Bound states of a network with twelve attractive vertices and three leads

The wires are AB, AC, BD, CM, DE, DF, FG, FH, HI, HJ, HK, JL, KM, LN of length 1. Half-infinite leads start at D, I and K. A continuous ψ has the energy ∫ψ′² + Σαψ(vertex)², with α = −2 at A, B, C, E, F, H, I, J, K, L, M and N; α = 0 at D and G. Count the levels λ = −κ² below the continuum, and bound them.

Bounds on λ and κ are rounded outwards (lower ones down, upper ones up), and for the supersolution κ coth κℓ is rounded down and κ/sinh κℓ up. Percentages and factors come from the printed bounds, and are rounded up.

For given vertex values, named after the vertices, the least energy is approached with ψ linear on the wires and nearly constant on the leads:

3D² − E² + F² + G² + 2H² − I² − N² − 2AB − 2AC − 2BD − 2CM − 2DE − 2DF − 2FG − 2FH − 2HI − 2HJ − 2HK − 2JL − 2KM − 2LN
= −(E + D)² + (G − F)² − (I + H)² − (N + L)² + (L − J)² − (J + H)² + 4(D − B/4 − F/4)² − (1/4)(B + 4A + F)² + 4(A − C/4 + F/4)² − (1/4)(C − F + 4M)² + 4(H − F/4 − K/4)² − (1/4)(F + K + 4M)² + 8M².

With seven negative squares, there are exactly seven negative levels. Only 13 squares appear, so there is also a bounded solution at exactly zero energy.

Cutting every wire at its midpoint lowers all levels, and forcing ψ = 0 at a vertex's neighbours raises the lowest. Either way, each attractive vertex is left at the centre of a star, whose κ solves one equation.

vertex | cut star | pinned star
A, B, C, J, L, M | κ[2 tanh(κ/2)] = 2, κ ≤ 1.544 | unbound: Σ1/ℓ = 2 ≥ 2
E, N | κ[tanh(κ/2)] = 2, κ ≤ 2.4 | κ[coth(κ)] = 2, κ ≥ 1.91
F | κ[3 tanh(κ/2)] = 2, κ ≤ 1.223 | unbound: Σ1/ℓ = 3 ≥ 2
H | κ[4 tanh(κ/2)] = 2, κ ≤ 1.044 | unbound: Σ1/ℓ = 4 ≥ 2
I | κ[1 + tanh(κ/2)] = 2, κ ≤ 1.279 | κ[1 + coth(κ)] = 2, κ ≥ 0.796
K | κ[1 + 2 tanh(κ/2)] = 2, κ ≤ 1.028 | unbound: Σ1/ℓ = 2 ≥ 2

So −5.76 ≤ λ₁ ≤ −3.64.

For given vertex values, the least energy plus κ²∫ψ² is a quadratic form. Its matrix Q has the diagonal α + κ×(leads) + Σκ coth κℓ and the off-diagonals −κ/sinh κℓ. At κ = 2.07, (κ coth κℓ, κ/sinh κℓ) is (2.136, 0.531) for ℓ = 1. Rounded down and applied to (1, 1, 1, 1, 4, 1, 1, 1, 1, 4, 1, 13, 1, 51), Q gives

A: 2.272×1 − 0.531×(1 + 1) = 1.21
B: 2.272×1 − 0.531×(1 + 1) = 1.21
C: 2.272×1 − 0.531×(1 + 1) = 1.21
D: 8.478×1 − 0.531×(1 + 4 + 1) = 5.292
E: 0.136×4 − 0.531×1 = 0.013
F: 4.408×1 − 0.531×(1 + 1 + 1) = 2.815
G: 2.136×1 − 0.531×1 = 1.605
H: 6.544×1 − 0.531×(1 + 1 + 4 + 1) = 2.827
I: 2.206×1 − 0.531×1 = 1.675
J: 2.272×4 − 0.531×(1 + 13) = 1.654
K: 4.342×1 − 0.531×(1 + 1) = 3.28
L: 2.272×13 − 0.531×(4 + 51) = 0.331
M: 2.272×1 − 0.531×(1 + 1) = 1.21
N: 0.136×51 − 0.531×13 = 0.033

Such a positive vector with no negative row (a supersolution) makes Q positive semidefinite, so λ₁ ≥ −4.2849. In general Q has one negative pivot for each level below −κ². Take the pivots from A to N.

At κ = 2.066 they are 2.27, 2.14, 2.13, 8.33, 0.099, 4.35, 2.07, 6.47, 2.16, 2.22, 4.29, 2.14, 2.07, 0.0011, and at 2.065 the negative one is N's −6.9×10⁻⁵, so −4.2684 ≤ λ₁ ≤ −4.2642.
At κ = 1.962 they are 2.08, 1.93, 1.92, 7.92, 0.0011, 2.66, 1.92, 6.04, 1.95, 2.03, 3.99, 1.93, 1.84, −0.123, and at 1.961 the negative ones are F's −4.7 and N's −0.12, so −3.8495 ≤ λ₂ ≤ −3.8455.
At κ = 1.436 they are 1.22, 0.785, 0.549, 5.31, −0.491, 2.75, 1.42, 4.22, 0.920, 1.08, 2.49, 0.725, 0.0045, −1.32, and at 1.435 the negative ones are E's −0.49, M's −0.0069 and N's −0.99, so −2.0621 ≤ λ₃ ≤ −2.0592.
At κ = 1.145 they are 0.806, −0.0096, 69.3, 5.34, −0.720, 2.11, 1.09, 3.21, 0.343, 0.479, 1.40, −0.785, 0.351, 0.015, and at 1.144 the negative ones are B's −0.013, E's −0.72, L's −0.80 and N's −0.0036, so −1.3111 ≤ λ₄ ≤ −1.3087.
At κ = 1.053 they are 0.690, −0.325, 2.84, 4.84, −0.800, 1.92, 0.980, 2.88, 0.155, 0.064, −4.96, 3.14, −0.106, 0.0073, and at 1.052 the negative ones are B's −0.33, E's −0.80, K's −6.1, M's −0.11 and N's −0.036, so −1.1089 ≤ λ₅ ≤ −1.1067.
At κ = 0.845 they are 0.455, −1.29, 1.07, 3.79, −0.982, 1.52, 0.705, 2.00, −0.324, 0.543, 1.37, −1.02, −1.12, 0.0080, and at 0.844 the negative ones are B's −1.3, E's −0.98, I's −0.33, L's −1.0, M's −1.1 and N's −5.3×10⁻⁵, so −0.7141 ≤ λ₆ ≤ −0.7123.
At κ = 0.54 they are 0.191, −4.57, 0.389, 1.49, −1.51, 0.922, 0.111, −7.35, −0.241, 0.378, 0.825, −2.48, −3.50, 0.0070, and at 0.539 the negative ones are B's −4.6, E's −1.5, H's −7.7, I's −0.25, L's −2.6, M's −3.6 and N's −0.028, so −0.2916 ≤ λ₇ ≤ −0.2905.

Against those upper bounds, κ² of the deepest cut stars overstates the binding energies by at most 36%, 50%, 16%, 83%, a factor of 2.2, a factor of 3.4 and a factor of 8.3, and the supersolution, with κ set just above the numerical ground state's, overstates the first by at most 0.49%.